Bose–Hubbard model on the square lattice with diagonals at fixed chemical potential: moment bootstrap

Each site of the infinite square lattice with diagonals (both diagonals of every square are bonds) holds any number of bosons, n = b†b. A site has 4 side bonds and 4 diagonal bonds.
H = −Σ_side (b_i†b_j + h.c.) − 2 Σ_diagonal (b_i†b_j + h.c.) + 20 Σ n_i(n_i − 1) − 15 Σ n_i.
Bound e, the lowest energy per site over all particle numbers.

Bounds and proved ranges are rounded outwards (lower ends down, upper ends up). Gaps come from the rounded bounds.

For a first lower bound, dropping (b_i − b_j)†(b_i − b_j) ≥ 0 from every bond leaves 20n(n − 1) − 27n on each site. For n = 0, 1, 2, … this convex function starts 0, −27, −14, 39, so e ≥ −27.

Trial states give the upper bounds −16.88 from a mean-field product with ⟨n⟩ = 1.03 and |⟨b⟩| = 0.77; −16.96 from a product of clusters of 4 and 2 sites.

The bootstrap works with the moments of a large periodic lattice's ground state, which stays a ground state when averaged over the space group, complex conjugation and the global phase. Let 1 be a neighbour of site 0 across a side bond and 2 be a neighbour across a diagonal bond, and average over the choices. Then
e = −15⟨n⟩ + 20⟨b†²b²⟩ − 4⟨b₀†b₁⟩ − 8⟨b₀†b₂⟩.
Minimizing this under constraints that the ground state obeys gives a lower bound. For any operators O, the matrix ⟨O†O′⟩ is positive (positivity), and ⟨[H, O]⟩ = 0 (stationarity). As no O can lower the energy, the matrix G(O, O′) = ½⟨O†[H, O′] + O′†[H, O]⟩ is positive too (stability). For example,
G(b, b) = 15⟨n⟩ − 40⟨b†²b²⟩ + 4⟨b₀†b₁⟩ + 8⟨b₀†b₂⟩
G(b†, b†) = −15 + 65⟨n⟩ + 40⟨b†²b²⟩ − 4⟨b₀†b₁⟩ − 8⟨b₀†b₂⟩
G(n, n) = 4⟨b₀†b₁⟩ + 8⟨b₀†b₂⟩
G(b², b²) = −10⟨b†²b²⟩ − 80⟨b†³b³⟩ + 8⟨b₀†²b₀b₁⟩ + 16⟨b₀†²b₀b₂⟩
G(b†b², b†b²) = −25⟨b†²b²⟩ − 105⟨b†³b³⟩ − 40⟨b†⁴b⁴⟩ + 8⟨b₀†²b₀b₁⟩ + 16⟨b₀†²b₀b₂⟩ + 4⟨b₀†³b₀²b₁⟩ + 8⟨b₀†³b₀²b₂⟩
G(b†², b†²) = 20 + 520⟨n⟩ + 490⟨b†²b²⟩ + 80⟨b†³b³⟩ − 16⟨b₀†b₁⟩ − 32⟨b₀†b₂⟩ − 8⟨b₀†²b₀b₁⟩ − 16⟨b₀†²b₀b₂⟩
G(b, b†b²) = −25⟨b†²b²⟩ − 40⟨b†³b³⟩ + 4⟨b₀†²b₀b₁⟩ + 8⟨b₀†²b₀b₂⟩

The first rung is positivity for the operators 1, b₀², b₀³, and b, b† and n on site 0 and its 8 neighbours. Later rungs add stationarity and stability, which grow with the moments in use, and these groups of operators with their adjoints (not counting any that the first rung has):
hops (16 operators): b_i†b_j, n_j on bonds at site 0
far (32 operators): b within two steps
cubics (82 operators): b_i, n_i b_i, n_i b_j, b_i†b_j² on the hops' bonds
pairs (33 operators): b_i², b_i b_j there
quartics (49 operators): b_i†²b_i², b_i†²b_i b_j, n_i n_j there
integers: ⟨O†(n₀ − m)(n₀ − m − 1)O′⟩ is positive, for m = 0…3 and O of degree 2 or less
Each dual certificate is checked in interval arithmetic. Its residual is controlled by a priori bounds ⟨b†ᵏbᵏ⟩ ≤ 1.7, 1.2, 0.54, 0.37, … for k = 1, 2, …, which follow from G(bᵏ, bᵏ) ≥ 0.

Each row keeps the earlier constraints. Where there was a choice, the first column shows the gap that each candidate would leave, and the best was taken. Gaps to −16.96 are relative to the size of the best trial state's hopping energy, which is 7.18.
gap if added | added | moments | largest matrix | e ≥ | gap | seconds (other candidates excluded)
– | first rung | 13 | 10 | −27.62 | 148% | 0.03
– | stationarity and stability | 22 | 10 | −27.62 | 148% | 0.03
hops 29%, far 148%, cubics 30%, pairs 148%, quartics 101%, integers 140% | hops | 165 | 26 | −19.06 | 29% | 0.2
far 29%, cubics 19%, pairs 23%, quartics 17%, integers 29%* | quartics | 446 | 75 | −18.16 | 17% | 0.8
far 17%, cubics 13%, pairs 16%, integers 15% | cubics | 1184 | 75 | −17.92 | 13% | 8
far 11%, pairs 13%, integers 13% | far | 1524 | 75 | −17.74 | 11% | 15
pairs 11%, integers 11% | integers | 1524 | 75 | −17.73 | 11% | 15
– | pairs | 1524 | 75 | −17.72 | 11% | 17
The last rung has 128 stationarity equations. Its gap is 24% without stability, 19%* without quartics, 15% without hops, 15% without cubics, 13% without far and still 11% without any one of integers, stationarity or pairs. An asterisk means that the solver stalled short of the optimum, and the entry is the best that was certified with those constraints or some of them.

Some optimal moments of the first and last rungs follow. They are uncertified, and quantities at an optimum use their unrounded values. Extremizing a moment on the last rung, with the energy held below the best trial state's, proves a range for it. A dash marks a first-rung moment that isn't in e, or a range that wasn't calculated.
moment | first rung | last rung | proved range
⟨n⟩ | 1.17 | 1.03 | 0.95 to 1.11
⟨b†²b²⟩ | 0.21 | 0.26 | 0.10 to 0.36
⟨b₀†b₁⟩ | 1.17 | 0.60 | 0.26 to 0.72
⟨b₀†b₂⟩ | 1.175 | 0.629 | –
⟨n₀n₁⟩ | – | 1.049 | –
⟨b†³b³⟩ | – | 0.017 | –
At the last optimum, G(b, b†b²)² ≤ G(b, b) G(b†b², b†b²) reads 2.40² ≤ 12.5 × 1.91. The bounds leave open whether the density is exactly 1. In all, −17.72 ≤ e ≤ −16.96. Fitted to the last rung's moments, the operator A ≈ b₀ + 2.52n₀b₀ − 0.18 Σ_side b_j − 0.37 Σ_diagonal b_j + 0.05n₀ Σ_side b_j + 0.059n₀ Σ_diagonal b_j − 0.078 Σ_side n_j b_j − 0.23 Σ_diagonal n_j b_j has ⟨A†A⟩ = 0.0024 before rounding, against 1.0 for its first term alone, so its square is a nearly tight constraint.

With stationarity, stability, hops, quartics and cubics added, at other chemical potentials:
coefficient of Σ n | e ≥ | trial state's e | ⟨n⟩
5 | −1.88 | −1.52 | 0.30 to 0.57
−5 | −8.65 | −7.75 | 0.66 to 0.97
−25 | −29.30 | −28.31 | 1.09 to 1.43
−35 | −43.50 | −42.21 | 1.35 to 1.72